Free energy of the three-state Potts antiferromagnet on a two-dimensional net with coordination 4, 6 and 8

The infinite net has sites A, B, C and D in each cell (x,y). The bonds are A–A(0,1), A–B, A–D(−1,0), B–B(0,1), B–C, B–C(0,−1), B–C(0,1), C–C(0,1), C–D, C–D(0,−1), C–D(0,1), D–D(0,1) and their translates, where a bare letter means cell 0. Each site has one of the colours a, b, c, and δᵢⱼ is 1 for equal colours and 0 otherwise. The Boltzmann weight has a factor (1/2)^δᵢⱼ for each bond. Z sums these weights on a box of N sites with free boundaries. Bound p = lim (ln Z)/N, which is −βf per site.

Bounds are rounded outwards (lower ones down, upper ones up). Gaps and percentages come from the printed numbers.

The best product state found is uniform. By Gibbs–Bogoliubov, p is at least any state's entropy plus its mean log weight, here ln 3 + ln(1/2), so p ≥ 0.4054.

Order the sites by y, then x, then letter, and write the weight as a product of one factor W per site, which depends on that site and on a few earlier ones, its shield. Summing over the last site turns its W into a number R(shield), and so on backwards, so each site multiplies Z by between min R and max R. Moving a positive factor from some sites in one W to their translates in another leaves p unchanged, and can make R more even. Each site is numbered 0, and its shield 1, 2, … is the first k of its list, but always includes those before the semicolon, with which it interacts.
A: D(−1,0), A(0,−1); C(0,−1), B(0,−1), D(0,−1), C(−1,0), B(−1,0), A(1,−1)
B: A, C(0,−1), B(0,−1); D(0,−1), A(1,−1), C(−1,0), D(−1,0), C(1,−1)
C: B, D(0,−1), C(0,−1), B(0,−1); A(1,−1), A, C(1,−1), B(1,−1)
D: C, D(0,−1), C(0,−1); B, A(1,−1), C(1,−1), B(1,−1), D(1,−1)
Shield states are listed up to permuting the colours.

With nothing moved, only the sites that interact with site 0 matter.
A: W = (1/2)^(δ₀₁ + δ₀₂), so R(aa) = 1/4 + 2 = 9/4, R(ab) = 2×1/2 + 1 = 2.
B: W = (1/2)^(δ₀₁ + δ₀₂ + δ₀₃), so R(aaa) = 1/8 + 2 = 17/8, R(aab) = R(aba) = R(abb) = 1/4 + 1/2 + 1 = 7/4, R(abc) = 3×1/2 = 3/2.
C: W = (1/2)^(δ₀₁ + δ₀₂ + δ₀₃ + δ₀₄), so R(aaaa) = 1/16 + 2 = 33/16, R(aaab) = R(aaba) = R(abaa) = R(abbb) = 1/8 + 1/2 + 1 = 13/8, R(aabb) = R(abab) = R(abba) = 2×1/4 + 1 = 3/2, and otherwise R = 5/4.
D: W = (1/2)^(δ₀₁ + δ₀₂ + δ₀₃), so R(aaa) = 1/8 + 2 = 17/8, R(aab) = R(aba) = R(abb) = 1/4 + 1/2 + 1 = 7/4, R(abc) = 3×1/2 = 3/2.
Hence 2 × 3/2 × 5/4 × 3/2 ≤ e^(4p) ≤ 9/4 × 17/8 × 33/16 × 17/8, and 0.431 ≤ p ≤ 0.761.

At k = 2, move factors from 2,3 of B to 0,1 of C; 1,3 of C to 0,2 of B; 1,4 of C to 0,3 of B; 3,4 of C to 0,1 of C; 1,2 of D to 0,2 of C; 1,3 of D to 0,3 of C and 2,3 of D to 0,1 of D.
A: W = (1/2)^(δ₀₁ + δ₀₂), so R(aa) = 1/4 + 2 = 9/4, R(ab) = 2×1/2 + 1 = 2.
B: W = (1/2)^(δ₀₁ + δ₀₂ + δ₀₃) · (11/13)^δ₂₃ · (15/14)^δ₀₂ · (12/11)^δ₀₃, so R(aaa) = 45/364 + 2×11/13 = 661/364, R(aab) = 15/56 + 6/11 + 1 = 1117/616, R(aba) = 3/11 + 15/28 + 1 = 557/308, R(abb) = 11/26 + 45/182 + 11/13 = 138/91, R(abc) = 1/2 + 15/28 + 6/11 = 487/308.
C: W = (1/2)^(δ₀₁ + δ₀₂ + δ₀₃ + δ₀₄) · (13/11)^δ₀₁ · (14/15)^δ₁₃ · (11/12)^δ₁₄ · (8/7)^(δ₀₁ − δ₃₄) · (10/9)^(δ₀₂ + δ₀₃), so R(aaaa) = 1.575, R(aaab) = 1.595, R(aaba) = 1.598, R(aabb) = 1.446, R(aabc) = 1.431, R(abaa) = 0.140 + 0.416 + 0.749 = 1.305, R(abab) = 1.543, R(abac) = 1.335, R(abba) = 1.509, R(abbb) = 0.591 + 0.135 + 0.875 = 1.601, R(abbc) = 1.484, R(abca) = 1.328, R(abcb) = 1.509, R(abcc) = 1.320.
D: W = (1/2)^(δ₀₁ + δ₀₂ + δ₀₃) · (9/10)^(δ₁₂ + δ₁₃) · (9/8)^(δ₀₁ − δ₂₃), so R(aaa) = 81/800 + 2×18/25 = 1233/800, R(aab) = R(aba) = 81/320 + 9/20 + 9/10 = 513/320, R(abb) = 1/2 + 2/9 + 8/9 = 29/18, R(abc) = 9/16 + 2×1/2 = 25/16.
Hence, rounding outwards, 2 × 138/91 × 1.304 × 1233/800 ≤ e^(4p) ≤ 9/4 × 661/364 × 1.601 × 29/18, and 0.451 ≤ p ≤ 0.589.

Next, arbitrary moved factors are optimized for each side separately, the lower one by a local search. The upper bound is then the Markov entropy decomposition, which replaces the entropy per site by that of a site given its shield. Gaps are relative to Δ = p − 0.4055, the gain over uniformly random states, which is 0.123 at the midpoint of the best bounds.
k | shield states | p ≥ | p ≤ | gap/Δ | time
2 | 26 | 0.478 | 0.578 | 81% | 0.1 s
3 | 29 | 0.487 | 0.577 | 73% | 0.1 s
4 | 56 | 0.510 | 0.553 | 35% | 0.1 s
5 | 164 | 0.517 | 0.537 | 16% | 0.2 s
6 | 488 | 0.5250 | 0.5324 | 6.0% | 0.3 s
7 | 1,460 | 0.5274 | 0.5304 | 2.4% | 1 s
8 | 4,376 | 0.5276 | 0.5300 | 2.0% | 11 s

The Bethe approximation, 0.5516, lies 18% of Δ above the best upper bound. At k = 6, the upper bound is 0.761 with nothing moved, no better with one-site factors, 0.5407 with pairs, 0.5326 with triples and 0.5324 with four-site factors, as with all factors.

The local distribution that attains the k = 8 upper bound has, uncertified, ⟨δᵢⱼ⟩ = 0.224, against 0.333 in the product state. With the weight (1/2)^(δᵢⱼ) changed to w^(δᵢⱼ), the bounds on p are these.
w | product state ≥ | k = 6 ≥ | k = 6 ≤
1/5 | −0.145 | −0.005 | 0.056
1/3 | 0.086 | 0.268 | 0.293
2/5 | 0.206 | 0.378 | 0.394
1/2 | 0.405 | 0.5250 | 0.5324
3/5 | 0.587 | 0.6566 | 0.6599
2/3 | 0.693 | 0.7382 | 0.7400
4/5 | 0.875 | 0.89021 | 0.89052